Positive operators on two qubits: is AB + BA ≥ 0?

X, Y, Z are Pauli matrices, and a string is a product of them. Show that A and B are nonnegative, and decide whether AB + BA ≥ 0, as it would be for numbers.
  (a) A = 4 + 2X₁ − Z₁X₂; B = 2 − Z₂ − X₁Z₂
  (b) A = 6 − 4X₁ − 4Z₁X₂; B = 5 − Z₂ − 3X₁Z₂
  (c) A = 4 − X₁ − 3Z₁X₂; B = 6 + 2Z₂ + 3X₁Z₂
  (d) A = 5 − X₁ + 3Z₁X₂; B = 3 − Z₂ + 2X₁Z₂

Bounds are rounded outwards (lower ones down, upper ones up).

(a) A sum Σ aP of mutually anticommuting strings squares to Σ a², so it is at least −√(Σ a²). Splitting the terms into such groups,
  2X₁ − Z₁X₂ ≥ −√(4 + 1) = −√5
and A ≥ 4 − √5 ≥ 1.76. Likewise
  −Z₂ − X₁Z₂ ≥ −2 (term by term)
and B ≥ 0. If A and B commuted, that would settle it. But AB − BA = −2iZ₁Y₂.

Anticommuting pairs drop out of the symmetric product: AB + BA = 16 − 12X₁Z₂ − 12Z₂ + 8X₁ + 2Y₁Y₂ − 4Z₁X₂. The question is whether M = AB + BA = 16 + 2H is nonnegative, where H = −6X₁Z₂ − 6Z₂ + 4X₁ + Y₁Y₂ − 2Z₁X₂.

Take the state (unnormalized, with Z = 1 on ↑):
  4|↑↑⟩ + |↑↓⟩ + 4|↓↑⟩ − |↓↓⟩ on sites 1 and 2, with ⟨X₁⟩ = ⟨Z₂⟩ = 15/17, ⟨X₁Z₂⟩ = 1, ⟨Y₁Y₂⟩ = ⟨Z₁X₂⟩ = 8/17
This gives ⟨H⟩ = −6 − 6·(15/17) + 4·(15/17) + 8/17 − 2·(8/17) = −140/17 ≤ −8.2352. Then ⟨M⟩ = 16 + 2·(−140/17) = −8/17 ≤ −0.4705, so the inequality is false. M's least eigenvalue (uncertified) is about −0.472.

(b) Grouping the terms,
  −4X₁ − 4Z₁X₂ ≥ −√(16 + 16) = −4√2
and A ≥ 6 − 4√2 ≥ 0.34. Likewise
  −Z₂ − 3X₁Z₂ ≥ −4 (term by term)
and B ≥ 1. But AB − BA = −8iZ₁Y₂.

Now AB + BA = 60 − 28X₁Z₂ + 12Z₂ − 40X₁ + 24Y₁Y₂ − 40Z₁X₂. The question is whether M = AB + BA = 60 + 4H is nonnegative, where H = −7X₁Z₂ + 3Z₂ − 10X₁ + 6Y₁Y₂ − 10Z₁X₂.

Take the state:
  4|↑↑⟩ + |↑↓⟩ + 4|↓↑⟩ − |↓↓⟩ on sites 1 and 2, with ⟨X₁⟩ = ⟨Z₂⟩ = 15/17, ⟨X₁Z₂⟩ = 1, ⟨Y₁Y₂⟩ = ⟨Z₁X₂⟩ = 8/17
This gives ⟨H⟩ = −7 + 3·(15/17) − 10·(15/17) + 6·(8/17) − 10·(8/17) = −256/17 ≤ −15.0588. Then ⟨M⟩ = 60 + 4·(−256/17) = −4/17 ≤ −0.2352, so the inequality is false. M's least eigenvalue is about −0.249.

(c) Grouping the terms,
  −X₁ − 3Z₁X₂ ≥ −√(1 + 9) = −√10
and A ≥ 4 − √10 ≥ 0.83. Likewise
  2Z₂ + 3X₁Z₂ ≥ −5 (term by term)
and B ≥ 1. But AB − BA = 12iZ₁Y₂.

Now AB + BA = 48 + 20X₁Z₂ + 10Z₂ − 12X₁ − 18Y₁Y₂ − 36Z₁X₂. The question is whether M = AB + BA = 48 + 2H is nonnegative, where H = 10X₁Z₂ + 5Z₂ − 6X₁ − 9Y₁Y₂ − 18Z₁X₂.

Take the state:
  |↑↑⟩ + 3|↑↓⟩ − |↓↑⟩ + 3|↓↓⟩ on sites 1 and 2, with ⟨X₁⟩ = 4/5, ⟨Z₂⟩ = −4/5, ⟨X₁Z₂⟩ = −1, ⟨Y₁Y₂⟩ = −3/5, ⟨Z₁X₂⟩ = 3/5
This gives ⟨H⟩ = 10·(−1) + 5·(−4/5) − 6·(4/5) − 9·(−3/5) − 18·(3/5) = −121/5 = −24.2. Then ⟨M⟩ = 48 + 2·(−24.2) = −0.4, so the inequality is false. M's least eigenvalue is about −0.425.

(d) Grouping the terms,
  −X₁ + 3Z₁X₂ ≥ −√(1 + 9) = −√10
and A ≥ 5 − √10 ≥ 1.83. Likewise
  −Z₂ + 2X₁Z₂ ≥ −3 (term by term)
and B ≥ 0. But AB − BA = 6iZ₁Y₂.

Now AB + BA = 30 + 22X₁Z₂ − 14Z₂ − 6X₁ + 12Y₁Y₂ + 18Z₁X₂. The question is whether M = AB + BA = 30 + 2H is nonnegative, where H = 11X₁Z₂ − 7Z₂ − 3X₁ + 6Y₁Y₂ + 9Z₁X₂.

Take the state:
  3|↑↑⟩ − |↑↓⟩ − 3|↓↑⟩ − |↓↓⟩ on sites 1 and 2, with ⟨X₁⟩ = −4/5, ⟨Z₂⟩ = 4/5, ⟨X₁Z₂⟩ = −1, ⟨Y₁Y₂⟩ = 3/5, ⟨Z₁X₂⟩ = −3/5
This gives ⟨H⟩ = 11·(−1) − 7·(4/5) − 3·(−4/5) + 6·(3/5) + 9·(−3/5) = −16. Then ⟨M⟩ = 30 + 2·(−16) = −2, so the inequality is false. M's least eigenvalue is about −2.000.